Grand potential of free fermions on a two-dimensional net with coordination 2, 3, 4 and 5 at T = 1/2

The infinite net has sites A, B, C and D in each cell (r₁,r₂). The bonds are A–B, A–C(−1,0), B–B(0,1), B–D, B–D(0,−1), C–D, C–D(0,−1) and their translates, where a bare letter means cell 0. Spinless fermions hop with the one-particle matrix h, whose elements are −1 on every bond, at zero chemical potential. With Boltzmann's constant 1, bound W = −T ln 2 − Ω, where Ω is the grand potential per site.

Bounds are rounded outwards (lower ones down, upper ones up), and the gaps between them come from the printed numbers.

Over h's eigenvalues ε, Ω = ⟨ε⟩/2 − T⟨ln 2cosh(ε/2T)⟩. So W is the mean of g(x) = (1/2) ln cosh(√x) over the spectrum of x = h². As a sum of T ln(1 + x/ν²) over Matsubara frequencies ν, g has derivatives of alternating sign. The absolute entries of h map the site weights (2, 4, 2, 3) to (6, 16, 8, 12), at most 4 times as much, so x ≤ 16.

Summing the squares in a row of hᵏ gives the diagonal of h²ᵏ.
At A, h²: 2×1² = 2; h⁴: 2² + 6×1² = 10; h⁶: 6² + 4² + 2×2² + 16×1² = 76; h⁸: 5×10² + 2×8² + 4² + 2×3² + 14×2² + 16×1² = 734.
At B, h²: 5×1² = 5; h⁴: 5² + 2² + 13×1² = 42; h⁶: 4×9² + 6² + 4² + 2×3² + 6×2² + 16×1² = 434; h⁸: 42² + 20² + 2×19² + 2×17² + 2×15² + 2×14² + 2×13² + 2×10² + 8² + 5×4² + 2×3² + 9×2² + 20×1² = 5062.
At C, h²: 3×1² = 3; h⁴: 3² + 2² + 5×1² = 18; h⁶: 2×7² + 4² + 6×2² + 10×1² = 148; h⁸: 20² + 18² + 2×13² + 2×10² + 8² + 4×4² + 2×3² + 9×2² + 18×1² = 1462.
At D, h²: 4×1² = 4; h⁴: 4² + 2×2² + 8×1² = 32; h⁶: 2×9² + 2×7² + 2×3² + 5×2² + 12×1² = 310; h⁸: 32² + 2×21² + 2×17² + 2×14² + 2×10² + 2×8² + 2×6² + 4×4² + 4×3² + 4×2² + 20×1² = 3412.

For k = 0, 1, …, the moments mₖ = ⟨xᵏ⟩ begin 1, 7/2, 51/2, 242, 5335/2, 64477/2, 411999, 5446910. The means of (16 − x)xᵏ begin 25/2, 61/2, 166, 2409/2, 20883/2, 103817.

A Gauss, Radau or Lobatto rule replaces the spectrum by a few weighted nodes with the same moments up to order K, fixing none, one or both ends of x's range as nodes. The others are the roots of a polynomial that is orthogonal under the weight which vanishes at those ends. The rule integrates a Hermite interpolant of g, whose remainder has one sign, so rules with a node at 0 give lower bounds and the others upper bounds.
K = 1: Lobatto gives (25/32) g(0) + (7/32) g(16), so W ≥ 0.361.
   Gauss gives g(7/2), so W ≤ 0.601.
K = 2: Radau gives (53/102) g(0) + (49/102) g(51/7), so W ≥ 0.482.
   Radau gives (625/678) g(61/25) + (53/678) g(16) ≈ 0.4203 + 0.1293, so W ≤ 0.550.
K = 3: Lobatto gives 0.4310 g(0) + 0.5308 g(332/61) + 0.038189 g(16) ≈ 0 + 0.4377 + 0.0631, so W ≥ 0.500.
   Gauss, from the roots of 53x² − 611x + 787, gives 0.76409 g(1.4774) + 0.2359 g(10.05) ≈ 0.2318 + 0.2924, so W ≤ 0.525.
K = 4: Radau, from the roots of 787x² − 12661x + 37829, gives 0.3591 g(0) + 0.5234 g(3.965) + 0.1175 g(12.12) ≈ 0 + 0.3445 + 0.1639, so W ≥ 0.5084.
   Radau, from the roots of 4579x² − 39973x + 36725, gives 0.66005 g(1.0435) + 0.3161 g(7.686) + 0.02386 g(16) ≈ 0.1486 + 0.3292 + 0.0395, so W ≤ 0.5173.
K = 5: Lobatto, from the roots of 1469x² − 18963x + 45195, gives 0.3186 g(0) + 0.4918 g(3.154) + 0.1736 g(9.755) + 0.01598 g(16) ≈ 0 + 0.2732 + 0.2111 + 0.0264, so W ≥ 0.5107.
   Gauss, from the roots of 3396x³ − 67313x² + 309407x − 188275, gives 0.56115 g(0.71601) + 0.36654 g(5.8347) + 0.07231 g(13.27) ≈ 0.09034 + 0.31711 + 0.10667, so W ≤ 0.5142.
K = 6: Radau, from the roots of 376550x³ − 8490211x² + 50821433x − 70217887, gives 0.2523 g(0) + 0.417291 g(1.97785) + 0.27185 g(6.8945) + 0.058530 g(13.675) ≈ 0 + 0.16097 + 0.26340 + 0.08795, so W ≥ 0.5123.
   Radau, from the roots of 2880250x³ − 51117613x² + 210279031x − 111779825, gives 0.5283 g(0.6225) + 0.37254 g(5.2504) + 0.090180 g(11.875) + 0.009021 g(16) ≈ 0.0749 + 0.2996 + 0.1242 + 0.0149, so W ≤ 0.5136.

Gaps are relative to the last row's midpoint, W ≈ 0.513, and some odd K are skipped.
K | W ≥ | W ≤ | gap/W
6 | 0.5123 | 0.5136 | 0.25%
7 | 0.51263 | 0.51314 | 0.099%
8 | 0.51279 | 0.51301 | 0.043%
10 | 0.512862 | 0.512898 | 0.0070%
12 | 0.5128756 | 0.5128819 | 0.0012%
14 | 0.5128778 | 0.5128791 | 0.00025%
15 | 0.51287808 | 0.51287857 | 9.6×10⁻⁵%
These rules and 20 exact moments took 0.2 s. The high-temperature series begins 7/8 − 17/16 + 121/45 − 18139/2016 ≈ −6.496, with growing terms. At K = 8, knowing only x ≤ 32 gives W ≤ 0.51308, and having no ceiling W ≤ 0.51314, which multiply the gap by 1.3 and 1.6.

Now reverse the hopping's sign on the A–C(−1,0) and C–D(0,−1) bonds.
At A, h²: 2×1² = 2; h⁴: 2² + 6×1² = 10; h⁶: 6² + 4² + 16×1² = 68.
At B, h²: 5×1² = 5; h⁴: 5² + 13×1² = 38; h⁶: 2×9² + 2×7² + 6² + 4² + 2×2² + 18×1² = 338.
At C, h²: 3×1² = 3; h⁴: 3² + 5×1² = 14; h⁶: 2×5² + 4² + 10×1² = 76.
At D, h²: 4×1² = 4; h⁴: 4² + 8×1² = 24; h⁶: 2×7² + 2×5² + 3×2² + 14×1² = 174.
The moments become 1, 7/2, 43/2, 164, 2871/2, 27637/2, …, first differing at m₂. With the same K for both models, it takes K = 4 to prove that this lowers Ω, by W ≥ 0.5299 against the old bound, W ≤ 0.5173.